Where Temple's bound loses for ¹Σ⁺, ³Σ⁺ and ³Π in LiH₃⁴⁺ (line with spacings R, 2R and R, R = 1.5 bohr)

Two electrons move in the continuum around fixed nuclei: H(1), Li, H(2) and H(3) lie on a line in that order, with spacings R, 2R and R, where R = 1.5. In atomic units Ĥ = h₁ + h₂ + 1/r₁₂, with h = −∇²/2 − 1/r_H(1) − 3/r_Li − 1/r_H(2) − 1/r_H(3). Energies omit the nuclear repulsion, 1/1.5 + 3/1.5 + 3/3 + 1/4.5 + 3/4.5 + 1/6 ≈ 4.722. The point group is C∞v, of whose rotations about the z axis only multiples of 45° are used to sort the states. In each of the sectors ¹Σ⁺ (totally symmetric), ³Σ⁺ and ³Π (transforming like x), the levels are E₀ ≤ E₁ ≤ …, with each multiplet counted once. How is a trial function's residual spread over kinetic energy, and what does weighting it gain?

Bounds are rounded outwards (lower ones and ρ down, upper ones up), and gaps and percentages come from the printed numbers. Gaps, w and w·m are rounded up, and shares of ‖r‖² down.

Certified lower bounds on the levels of h include −5.727 (1σ), −2.628 (2σ), −2.396 (3σ), −2.181 (1π), −2.059 (4σ), −1.501 (2π) and −1.253 (3π). Their sums bound the levels of Ĥ, as the repulsion is positive. Bazley's projection, 1/r₁₂ ≥ (Q r₁₂ Q)⁻¹ with Q spanned by the pairs of 33 orbitals, restores part of it:

sector | some low configurations without repulsion | Bazley's E₀ ≥ | Bazley's E₁ ≥
¹Σ⁺ | (1σ)² −11.454, 1σ 2σ −8.355, 1σ 3σ −8.123 | −9.867 | −7.770
³Σ⁺ | 1σ 2σ −8.355, 1σ 3σ −8.123, 1σ 4σ −7.786 | −7.778 | −7.667
³Π | 1σ 1π −7.908, 1σ 2π −7.228, 1σ 3π −6.980 | −7.243 | −6.873

For a normalized ψ of K symmetrized correlated Gaussians, λ = ⟨Ĥ⟩ is an upper bound and r = (Ĥ − λ)ψ is the residual. If λ < ρ ≤ E₁, then (Ĥ − E₀)(Ĥ − ρ) ≥ 0, which gives Temple's E₀ ≥ λ − ‖r‖²/(ρ − λ). Even with half its kinetic energy, h is certified to stay above −11.9. So with T the electrons' kinetic energy and any s > 0, Ĥ + c ≥ (T + s)/2 for c = 23.8 + s/2. Dividing the product by Ĥ + c discounts the residual's short wavelengths, and gives the weighted bound E₀ ≥ λ − μ(ρ + c)/(ρ − λ) for a certified μ ≥ 2⟨r|(T + s)⁻¹|r⟩. Both norms are rounded up far enough to cover the rounding of λ.

Both norms come from m(t) = ⟨r|exp(−tT)|r⟩, in which kinetic energies above about 1/t are damped: ‖r‖² = m(0), and μ must be at least 2∫exp(−st)m(t)dt over t > 0. That integrand is convex, so trapezoids overestimate it, and any μ ≥ Σ w·m will do. The weight w is exp(−st) times the lengths of the intervals beside t, with 2/s for the unbounded one. Each sector's first table has m for several bases, and that sum for the largest, all rounded up. Its second compares some smaller bases' gaps with their error, estimated by the height δ of their λ above the best one.

¹Σ⁺ has ρ = −7.77, s = 5 and c = 26.3:

t | m, K = 8 | m, K = 32 | m, K = 128 | w | w·m
0 | 13.1 | 2.70 | 0.398 | 1.00×10⁻⁶ | 3.98×10⁻⁷
1×10⁻⁶ | not computed | not computed | 0.0240 | 5.00×10⁻⁶ | 1.20×10⁻⁷
5×10⁻⁶ | not computed | not computed | 0.00725 | 1.90×10⁻⁵ | 1.38×10⁻⁷
2×10⁻⁵ | not computed | 0.344 | 0.00231 | 9.50×10⁻⁵ | 2.20×10⁻⁷
0.0001 | 5.20 | 0.113 | 0.000623 | 0.000480 | 3.00×10⁻⁷
0.0005 | 1.87 | 0.0358 | 0.000189 | 0.00190 | 3.60×10⁻⁷
0.002 | 0.701 | 0.0113 | 6.22×10⁻⁵ | 0.00941 | 5.86×10⁻⁷
0.01 | 0.158 | 0.00233 | 1.46×10⁻⁵ | 0.0457 | 6.68×10⁻⁷
0.05 | 0.0267 | 0.000477 | 2.55×10⁻⁶ | 0.148 | 3.78×10⁻⁷
0.2 | 0.00497 | 8.04×10⁻⁵ | 2.92×10⁻⁷ | 0.203 | 5.93×10⁻⁸

The sum is at most 3.23×10⁻⁶. With μ = 3.23×10⁻⁶ and λ = −9.7358150 the gap is 3.23×10⁻⁶·18.53/1.9658150 ≤ 0.0000305, against Temple's 0.398/1.9658150 ≤ 0.203. So E₀ ∈ [−9.7358455, −9.7358150].

K | λ | δ | ‖r‖² | μ | Temple gap/δ | weighted gap/δ
2 | −9.538 | 0.198 | 35.9 | 0.399 | 103 | 21
4 | −9.683 | 0.0528 | 23.0 | 0.112 | 228 | 21
8 | −9.724 | 0.0118 | 13.1 | 0.0262 | 568 | 21
16 | −9.7335 | 0.00232 | 6.02 | 0.00503 | 1322 | 20
32 | −9.73560 | 0.000215 | 2.70 | 0.000510 | 6389 | 22

³Σ⁺ has ρ = −7.667, s = 5 and c = 26.3:

t | m, K = 16 | m, K = 64 | m, K = 256 | w | w·m
0 | 7.24 | 2.31 | 0.343 | 1.00×10⁻⁶ | 3.43×10⁻⁷
1×10⁻⁶ | not computed | not computed | 0.0410 | 5.00×10⁻⁶ | 2.05×10⁻⁷
5×10⁻⁶ | not computed | not computed | 0.0132 | 1.90×10⁻⁵ | 2.51×10⁻⁷
2×10⁻⁵ | not computed | 0.549 | 0.00486 | 9.50×10⁻⁵ | 4.62×10⁻⁷
0.0001 | 2.52 | 0.214 | 0.00154 | 0.000480 | 7.40×10⁻⁷
0.0005 | 0.863 | 0.0652 | 0.000525 | 0.00190 | 9.98×10⁻⁷
0.002 | 0.390 | 0.0216 | 0.000202 | 0.00941 | 1.91×10⁻⁶
0.01 | 0.125 | 0.00529 | 5.75×10⁻⁵ | 0.0457 | 2.63×10⁻⁶
0.05 | 0.0273 | 0.00106 | 1.15×10⁻⁵ | 0.148 | 1.71×10⁻⁶
0.2 | 0.00643 | 0.000183 | 1.58×10⁻⁶ | 0.203 | 3.21×10⁻⁷

The sum is at most 9.57×10⁻⁶. With μ = 9.57×10⁻⁶ and λ = −7.77361 the gap is 9.57×10⁻⁶·18.633/0.10661 ≤ 0.00168, against Temple's 0.343/0.10661 ≤ 3.22. So E₀ ∈ [−7.77529, −7.77361].

K | λ | δ | ‖r‖² | μ | Temple gap/δ | weighted gap/δ
8 | −7.730 | 0.0436 | 11.4 | 0.0537 | 4150 | 364
16 | −7.758 | 0.0156 | 7.24 | 0.0184 | 5100 | 242

³Π has ρ = −6.873, s = 5 and c = 26.3 (its Gaussians also reach ³Φ, which Bazley's bound puts above −6.807):

t | m, K = 16 | m, K = 64 | m, K = 256 | w | w·m
0 | 6.11 | 1.36 | 0.509 | 5.00×10⁻⁶ | 2.55×10⁻⁶
5×10⁻⁶ | not computed | not computed | 0.0142 | 2.00×10⁻⁵ | 2.84×10⁻⁷
2×10⁻⁵ | not computed | 0.116 | 0.00506 | 9.50×10⁻⁵ | 4.81×10⁻⁷
0.0001 | 1.73 | 0.0388 | 0.00198 | 0.000480 | 9.51×10⁻⁷
0.0005 | 0.478 | 0.0130 | 0.000818 | 0.00190 | 1.56×10⁻⁶
0.002 | 0.169 | 0.00449 | 0.000330 | 0.00941 | 3.11×10⁻⁶
0.01 | 0.0463 | 0.00108 | 9.25×10⁻⁵ | 0.0457 | 4.23×10⁻⁶
0.05 | 0.0115 | 0.000243 | 2.12×10⁻⁵ | 0.148 | 3.14×10⁻⁶
0.2 | 0.00244 | 3.90×10⁻⁵ | 3.79×10⁻⁶ | 0.203 | 7.70×10⁻⁷

The sum is at most 1.71×10⁻⁵. With μ = 1.71×10⁻⁵ and λ = −7.233100 the gap is 1.71×10⁻⁵·19.427/0.360100 ≤ 0.000923, against Temple's 0.509/0.360100 ≤ 1.42. So E₀ ∈ [−7.234023, −7.233100].

K | λ | δ | ‖r‖² | μ | Temple gap/δ | weighted gap/δ
2 | −7.041 | 0.192 | 22.6 | 0.310 | 701 | 187
4 | −7.176 | 0.0571 | 16.3 | 0.0894 | 942 | 100
8 | −7.215 | 0.0181 | 9.20 | 0.0199 | 1486 | 62

At most 2.72 m(t) of ‖r‖² can lie at kinetic energies T < 1/t, so the rest lies higher. That share is shown for the largest basis, using a lower bound on its ‖r‖². The table also gives the factors by which the error and the two norms fall as K grows, and the enclosure's width relative to the ionization energy (the ion's ground energy, from a separate trial function, less this level's upper bound: −5.726 + 9.735 = 4.009 for ¹Σ⁺, −5.726 + 7.773 = 2.047 for ³Σ⁺, −5.726 + 7.233 = 1.507 for ³Π).

sector | share of ‖r‖² | K | δ falls by | μ by | ‖r‖² by | width | seconds for the largest basis
¹Σ⁺ | 1 − 2.72·0.0240/0.397 ≥ 83% at T > 1000000 | 8 → 32 | 55 | 51 | 4.9 | 0.00076% | 16
³Σ⁺ | 1 − 2.72·0.0132/0.342 ≥ 89% at T > 200000 | 8 → 16 | 2.8 | 2.9 | 1.6 | 0.082% | 53
³Π | 1 − 2.72·0.0142/0.508 ≥ 92% at T > 200000 | 2 → 8 | 11 | 16 | 2.5 | 0.061% | 88